The equation of state of the ionic t–V model on the chain

Spinless fermions move on an infinite one-dimensional lattice with sites A and B in each cell. Each cell's bonds, with the far end's cell offset in brackets, are A–B, B–A(1). Each site has two bonds.

  H = Σ_bonds [−t T_ij + V n_i n_j] + Σ_sites ε n_i,

with T_ij = c†_i c_j + h.c. and n_i = c†_i c_i. Here t = 1 and V = −0.5; ε = −2 on A; ε = 2 on B. Let e(n) be the ground-state energy per site at n fermions per site. What do bounds on it prove about the chemical potential, the charge gap at n = 1/2 and phase separation?

Bounds are rounded outwards (lower ones down, upper ones up), and the lines' intercepts down. Percentages come from the printed numbers.

Lower bounds come from Anderson's argument. In a symmetry-averaged state equivalent terms have equal means, so one cell of H − μ Σ n_i has the same mean as any cluster operator h with the same total coefficient for each type of term. That mean is at least the lowest level of h over all particle numbers. The coefficients are optimized on the sites A0 B0 A1 B1 A2 B2, and then on A0 B0 A1 B1 A2 B2 A3 B3 A4 B4 A5 B5 A6, there with T_ij and n_i n_j allowed on further pairs, in 3 s a point. Sites are named by position, so B1 is site B of cell 1. Upper bounds are from matrix-product states of bond dimension up to 56. The gap between the two is given relative to the energy that the upper bound gains over uncorrelated sites, filled at random so as to minimize just the on-site terms.

At n = 1/2, with sites numbered from 1 as listed, the coefficients on six sites, at μ = −0.079, round to
  h = −0.08 T_12 − 0.396 T_23 − 0.656 T_34 − 0.592 T_45 − 0.276 T_56 − 0.106 n_1 n_2 − 0.192 n_2 n_3 − 0.276 n_3 n_4 − 0.252 n_4 n_5 − 0.174 n_5 n_6 + 0.008 n_1 − 1.073 n_3 − 0.856 n_5 + 0.432 n_2 + 1.541 n_4 + 0.106 n_6.
With 0, 1, 2, … fermions the lowest levels are about 0.00, −1.36, −2.382, −2.398, −2.397, −2.15, −0.84. The proved minimum gives e ≥ [−2.3978 − 0.079]/2 = −1.2384.

The table's other lower bounds, including all those on 13 sites, come from separate certificates that are not shown. Unless stated otherwise, what follows uses the better lower bound in each row. Each certificate holds at every density, as a line of slope μ below e(n).
n | lower bound, 6 sites | lower bound, 13 sites | upper bound | uncorrelated sites | gap | the better bound's line
1/6 | −0.4715 | −0.4631 | −0.4616 | −0.3333 | 1.2% | −0.0205 − 2.656n
1/4 | −0.6837 | −0.6782 | −0.6764 | −0.5000 | 1.0% | −0.056 − 2.489n
1/3 | −0.8885 | −0.8778 | −0.8761 | −0.6667 | 0.81% | −0.1082 − 2.309n
1/2 | −1.2384 | −1.2375 | −1.2373 | −1.0000 | 0.084% | −0.276 − 1.923n
2/3 | −1.0551 | −1.0451 | −1.0428 | −0.8333 | 1.1% | −1.9118 + 1.3n
3/4 | −0.9337 | −0.9290 | −0.9264 | −0.7500 | 1.5% | −2.0345 + 1.474n
5/6 | −0.8048 | −0.7972 | −0.7949 | −0.6667 | 1.8% | −2.1681 + 1.645n
Exactly, e(0) = 0 and e(1) = −0.5.

Since e is convex, its slopes on either side of n lie between those of any chords to a lower and a higher density. The best chords give:
  n = 1/6: μ ≥ (−0.4631 − 0)/(1/6) ≥ −2.78 and μ ≤ (−0.6764 + 0.4631)/(1/12) ≤ −2.55
  n = 1/4: μ ≥ (−0.6782 + 0.4616)/(1/12) ≥ −2.60 and μ ≤ (−0.8761 + 0.6782)/(1/12) ≤ −2.37
  n = 1/3: μ ≥ (−0.8778 + 0.6764)/(1/12) ≥ −2.42 and μ ≤ (−1.2373 + 0.8778)/(1/6) ≤ −2.15
  n = 1/2: μ ≥ (−1.2375 + 0.8761)/(1/6) ≥ −2.17 and μ ≤ (−1.0428 + 1.2375)/(1/6) ≤ 1.17
  n = 2/3: μ ≥ (−1.0451 + 1.2373)/(1/6) ≥ 1.15 and μ ≤ (−0.9264 + 1.0451)/(1/12) ≤ 1.43
  n = 3/4: μ ≥ (−0.9290 + 1.0428)/(1/12) ≥ 1.36 and μ ≤ (−0.7949 + 0.9290)/(1/12) ≤ 1.61
  n = 5/6: μ ≥ (−0.7972 + 0.9264)/(1/12) ≥ 1.55 and μ ≤ (−0.5 + 0.7972)/(1/6) ≤ 1.79
The charge gap at n = 1/2, the jump of the slope, is at most 1.17 + 2.17 = 3.34. Chords cannot show that it is positive.

If two densities coexist, e is linear between them. That rules out these pairs, and any that enclose them:
  0 and 1/4: mixed with weights 1/3 and 2/3, they have energy at least −0.4522, but e(1/6) ≤ −0.4616;
  1/6 and 1/3: mixed with weights 1/2 and 1/2, they have energy at least −0.6705, but e(1/4) ≤ −0.6764;
  1/4 and 1/2: mixed with weights 2/3 and 1/3, they have energy at least −0.8647, but e(1/3) ≤ −0.8761;
  1/3 and 2/3: mixed with weights 1/2 and 1/2, they have energy at least −0.9615, but e(1/2) ≤ −1.2373;
  1/2 and 3/4: mixed with weights 1/3 and 2/3, they have energy at least −1.0319, but e(2/3) ≤ −1.0428;
  2/3 and 5/6: mixed with weights 1/2 and 1/2, they have energy at least −0.9212, but e(3/4) ≤ −0.9264;
  3/4 and 1: mixed with weights 2/3 and 1/3, they have energy at least −0.7860, but e(5/6) ≤ −0.7949.

At a given μ the density minimizes e − μn. A line a + sn and a trial value Φ of e − μn then require a + (s − μ)n ≤ Φ.
  At μ = −2 the state with n = 1/2 reaches −0.2373, so n ≥ (−0.2373 + 0.1082)/(−2.309 + 2) ≥ 0.41 and n ≤ (−0.2373 + 0.2760)/(−1.923 + 2) ≤ 0.51.
  At μ = −1 the state with n = 1/2 reaches −0.7373, so n ≥ (−0.7373 + 0.2760)/(−1.923 + 1) ≥ 0.49 and n ≤ (−0.7373 + 1.9118)/(1.3 + 1) ≤ 0.52.
  At μ = 0 the state with n = 1/2 reaches −1.2373, so n ≥ (−1.2373 + 0.2760)/(−1.923) ≥ 0.49 and n ≤ (−1.2373 + 1.9118)/1.3 ≤ 0.52.
  At μ = 1 the state with n = 1/2 reaches −1.7373, so n ≥ (−1.7373 + 0.2760)/(−1.923 − 1) ≥ 0.49 and n ≤ (−1.7373 + 1.9118)/(1.3 − 1) ≤ 0.59.